Heat-bath dynamics of an Ising chain with a three-spin coupling

Each site of an infinite chain has a spin + or −. A configuration's weight has a factor 3/2 for each triple of consecutive spins whose product is + and 1/2 for each + spin. At rate 1 each site is redrawn given all the others. Bound the generator's gap Δ in equilibrium.

All bounds are rounded outwards (lower ones down, upper ones up), and net rates are rounded down. The percentage width comes from the printed bounds.

Minus the generator is H = Σhᵢ, with projectors hᵢ = 1 − (conditional average over site i). In each context, with a dot for that site, the odds of +:− are
27:16 in ++·++ −−·−−
3:4 in ++·+− ++·−− +−·−− −+·++ −−·++ −−·−+
1:3 in ++·−+ +−·++ +−·−+ −+·+− −+·−− −−·+−
4:27 in +−·+− −+·−+

Path coupling gives Δ ≥ κ if a one-site difference between two copies always heals faster, by κ, than it spreads. It spreads to a neighbour at the difference of that neighbour's two flip rates. The worst contexts, one for each net rate:
context | healing rate | spreading rates at offsets −2,−1,1,2 | net
+++−·+−+− | 1 | 5/28, 65/172, 65/217, 5/28 | −0.0346
++++·++−− | 1 | 60/301, 65/172, 65/217, 5/28 | −0.0554
+++−·+−−− | 1 | 5/28, 65/172, 65/172, 5/28 | −34/301
++++·+++− | 1 | 60/301, 65/172, 65/172, 5/28 | −23/172
++++·++++ | 1 | 60/301, 65/172, 65/172, 60/301 | −93/602
So it fails.

H² is H plus anticommutators, and only nearby ones can be negative. They obey {hᵢ,hⱼ} ≥ −c(hᵢ + hⱼ), with c the largest canonical correlation below 1 between the two sites, given the rest. The leading cases at each distance, one for each nonzero value:
context | joint weights | c²
++··++ | [[27,16], [16,48]] | 1040²/(43·64·43·64) = 4225/29584
++··+− | [[27,36], [16,108]] | 2340²/(63·124·43·144) = 4225/37324
+−··−+ | [[4,27], [27,36]] | 585²/(31·63·31·63) = 4225/47089
++·+·++ | [[81,48], [48,64]] | 2880²/(129·112·129·112) = 3600/90601
++·+·+− | [[27,36], [16,48]] | 720²/(63·64·43·84) = 75/2107
++·+·−+ | [[27,81], [16,108]] | 1620²/(108·124·43·189) = 225/9331
++·−·++ | [[1,3], [3,4]] | 5²/(4·7·4·7) = 25/784
++·−·+− | [[4,27], [12,36]] | 180²/(31·48·16·63) = 75/3472
+−·+·−+ | [[4,12], [12,81]] | 180²/(16·93·16·93) = 225/15376
So c ≤ 65/172 and 60/301 at distances 1 and 2: H² ≥ (1 − 2Σc)H has coefficient −0.154 and fails.

The transfer matrix on ++, +−, −+, −− is [[3,4,0,0], [0,0,2,6], [2,6,0,0], [0,0,3,4]]/4. From 64x⁴ − 112x³ − 40x + 25 = 0 its top eigenvalue is 1.869, with left vector (1, 2.331, 2.238, 4.024) and right (1, 1.119, 1.166, 1.006). Unrounded, these give P(+++) = 0.0391, P(++−) = 0.0583, P(+−+) = 0.0708, P(+−−) = 0.183, P(−++) = 0.0583, P(−+−) = 0.196, P(−−+) = 0.183, P(−−−) = 0.211, which add up to 1 before rounding.

Upper bounds. A test function Σₓe^(ikx)uₓ gives Δ ≤ f/S, its Dirichlet form over its variance, per site. Below, [w] is 1 where the string w occurs and 0 elsewhere. For u = spin at k = 2π/3, f sums probability × rate × |change|² over one direction of each move that contributes: ++(−→+)++ 0.00373 × 27/43 × 4; ++(−→+)+− 0.0125 × 3/7 × 4; ++(−→+)−+ 0.0196 × 1/4 × 4; ++(−→+)−− 0.0225 × 3/7 × 4; −+(−→+)++ 0.0125 × 3/7 × 4; −+(−→+)+− 0.0420 × 1/4 × 4; −+(−→+)−+ 0.0657 × 4/31 × 4; −+(−→+)−− 0.0756 × 1/4 × 4; +−(−→+)++ 0.0196 × 1/4 × 4; +−(−→+)+− 0.0657 × 4/31 × 4; +−(−→+)−+ 0.0456 × 1/4 × 4; +−(−→+)−− 0.0525 × 3/7 × 4; −−(−→+)++ 0.0225 × 3/7 × 4; −−(−→+)+− 0.0756 × 1/4 × 4; −−(−→+)−+ 0.0525 × 3/7 × 4; −−(−→+)−− 0.0604 × 27/43 × 4. S is the Fourier sum of the covariances at all distances, and both come from unrounded values. The best few distinct bounds from each length of string, with k the best multiple of π/2 or π/3 for each u:
u | mean | covariance at distance 0, 1, … | k | S | f | Δ ≤
spin | −0.297 | 0.912, −0.105, −0.0548 | 2π/3 | 1.16 | 0.807 | 0.696
[+−] | 0.254 | 0.190, −0.0646, −0.0100 | 2π/3 | 0.2900 | 0.2436 | 0.840
[−−] | 0.394 | 0.239, 0.0555, −0.0426 | 2π/3 | 0.2376 | 0.1781 | 0.750
[+−−] | 0.183 | 0.150, −0.0336, −0.0336 | 2π/3 | 0.2474 | 0.2291 | 0.927
[−+−] | 0.196 | 0.157, −0.0383, 0.00369 | 2π/3 | 0.2207 | 0.1703 | 0.772
[−+−−] | 0.141 | 0.121, −0.0200, −0.0200, 0.0166 | 2π/3 | 0.1978 | 0.1821 | 0.921
Optimizing u on 3, 4, 5, 7, 9 sites (4, 8, 16, 64, 256 parameters, 0.4 s) gives Δ ≤ 0.6337, 0.6320, 0.6315, 0.6314, 0.6314 at k = 2π/3.

Lower bounds. Let εₘ be the least nonzero level of m consecutive terms with the worst fixed boundary. Terms more than 2 apart commute, so their products are ≥ 0, and ‖h‖ ≤ 1. Squaring the block and adding its translates, as Knabe did, then gives Δ ≥ (mεₘ − 2²)/(m − 2). Gosset and Mozgunov's weights j(m + 1 − j) on the terms give (225/196)(ε₈ − 8/15) at m = 8. A semidefinite program also finds a γ for which H² − γH splits into positive m-term pieces and positive distant products, so Δ ≥ γ.
m | largest matrix | εₘ ≥ | that boundary | Knabe | Gosset–Mozgunov | unknowns in the program | γ | seconds
3 | 8 | 0.6452 | +−…−− | none | none | 96 | 0.606 | 0.06
4 | 16 | 0.6503 | −−…−− | none | none | 448 | 0.6216 | 0.1
5 | 32 | 0.6187 | −−…−− | none | none | 1920 | 0.6285 | 2
6 | 64 | 0.6322 | +−…−− | none | none | – | not run | 0.05
7 | 128 | 0.6312 | −−…−− | 0.0836 | none | – | not run | 0.1
8 | 256 | 0.6228 | −−…−− | 0.163 | 0.102 | – | not run | 0.5

So 0.6285 ≤ Δ ≤ 0.6314, a width of 0.46% of the upper bound.